Four electrons on a sphere

Four electrons move on a continuous sphere of radius R = 2 bohr. In units of R and ħ²/mR², and with angular momenta l, H = Σ½lᵢ² + ΣV over six pairs, with V = 2/r along the chord r. E is the lowest level of symmetry ⁵Dᵉ.

Bounds are rounded outwards (lower ones down, upper ones up). Gaps come from the printed numbers.

Shells l = 0, 1, 2, 3, … have energies 0, 1, 3, 6, … This symmetry first occurs in the configuration sp²d, and has 1, 2, 3, 1, 5, 2, 4, … multiplets at kinetic energies 5, 8, 10, 12, 13, 14, 15, … So r ≤ 2 gives E ≥ 5 + 6 × 1 = 11.

In Legendre polynomials 1/r = ΣPₖ and r = 4/3 − (4/5)P₁ − (4/21)P₂ − (4/45)P₃ − … By exchange symmetry and angular momentum J, that state and the first of some other symmetries have these numbers of pairs.
pair | J | ⟨1/r⟩ = ⟨P₀⟩ + ⟨P₁⟩ + … | ⟨r⟩ | ⁵Dᵉ | ⁵Pᵉ | ⁵Fᵉ | ³Sᵉ
sp, antisymmetric | 1 | 1 − 1/3 = 2/3 | 8/5 | 2 | 2 | 2 | 3/2
sp, symmetric | 1 | 1 + 1/3 = 4/3 | 16/15 | 0 | 0 | 0 | 1/2
sd, antisymmetric | 2 | 1 + 0 − 1/5 = 4/5 | 48/35 | 1 | 1 | 1 | 1
p², antisymmetric | 1 | 1 + 0 − 1/5 = 4/5 | 48/35 | 1 | 1 | 1 | 0
p², symmetric | 2 | 1 + 0 + 1/25 = 26/25 | 232/175 | 0 | 0 | 0 | 1
pd, antisymmetric | 1 | 1 − 1/15 + 1/5 − 9/35 = 92/105 | 48/35 | 9/10 | 1/2 | 0 | 3/2
pd, antisymmetric | 2 | 1 + 1/5 − 1/5 − 3/35 = 32/35 | 128/105 | 1/6 | 3/2 | 2/3 | 0
pd, antisymmetric | 3 | 1 − 2/5 + 2/35 − 3/245 = 158/245 | 1208/735 | 14/15 | 0 | 4/3 | 0
pd, symmetric | 1 | 1 + 1/15 + 1/5 + 9/35 = 32/21 | 128/105 | 0 | 0 | 0 | 1/2
For ⁵Dᵉ, first order is 5 + 2 × (1.3333 + 0.8000 + 0.8000 + 0.7886 + 0.1524 + 0.6019), so E ≤ 13.953. Bazley's V ≥ Π(ΠV⁻¹Π)⁻¹Π, with Π projecting on this configuration, puts 1/⟨r⟩ for ⟨1/r⟩, giving 5 + 2 × (1.2500 + 0.7292 + 0.7292 + 0.6563 + 0.1367 + 0.5679) ≈ 13.139, but the untouched levels start at 8, so only that much is proved.

Projecting V + c on all products under a kinetic cut leaves the others above cut − 6c. For example 1/(V + 3.7) ≈ 0.185 − 0.0440P₁ − 0.0275P₂ − 0.0189P₃ − … Against Rayleigh–Ritz there, relative to the Coulomb shift 8.79:
cut | multiplets | c | lower | upper | gap | time
12 | 6 | 0 | 12.000 | 13.835 | 21% | 40 ms
15 | 14 | 0.2 | 13.686 | 13.830 | 1.6% | 80 ms
20 | 31 | 1 | 13.752 | 13.799 | 0.53% | 0.20 s
27 | 75 | 2.2 | 13.772 | 13.792 | 0.23% | 0.45 s
36 | 164 | 3.7 | 13.778 | 13.791 | 0.15% | 3.0 s
At the last cut c = 0 would give 13.770. Altogether 13.778 ≤ E ≤ 13.791. In the trial state's main configurations, the projected (and trial) state has weight 0.975 (0.975) in sp²d, 0.012 (0.012) in spdf and 0.010 (0.010) in p²d², and its pairs average P₁ ≈ −0.211 (−0.212), P₂ ≈ −0.032 (−0.032) and P₃ ≈ −0.049 (−0.049).

The same method encloses those other symmetries' lowest levels.
symmetry | first in | first order | lowest level | against E
⁵Pᵉ | sp²d | 5 + 2 × (1.3333 + 0.8000 + 0.8000 + 0.4381 + 1.3714) ≈ 14.486 | [14.189, 14.209] | 0.398 to 0.431 above
⁵Fᵉ | sp²d | 5 + 2 × (1.3333 + 0.8000 + 0.8000 + 0.6095 + 0.8599) ≈ 13.805 | [13.627, 13.640] | 0.138 to 0.164 below
³Sᵉ | sp²d | 5 + 2 × (1.0000 + 0.6667 + 0.8000 + 1.0400 + 1.3143 + 0.7619) ≈ 16.166 | [14.99, 15.23] | 1.199 to 1.452 above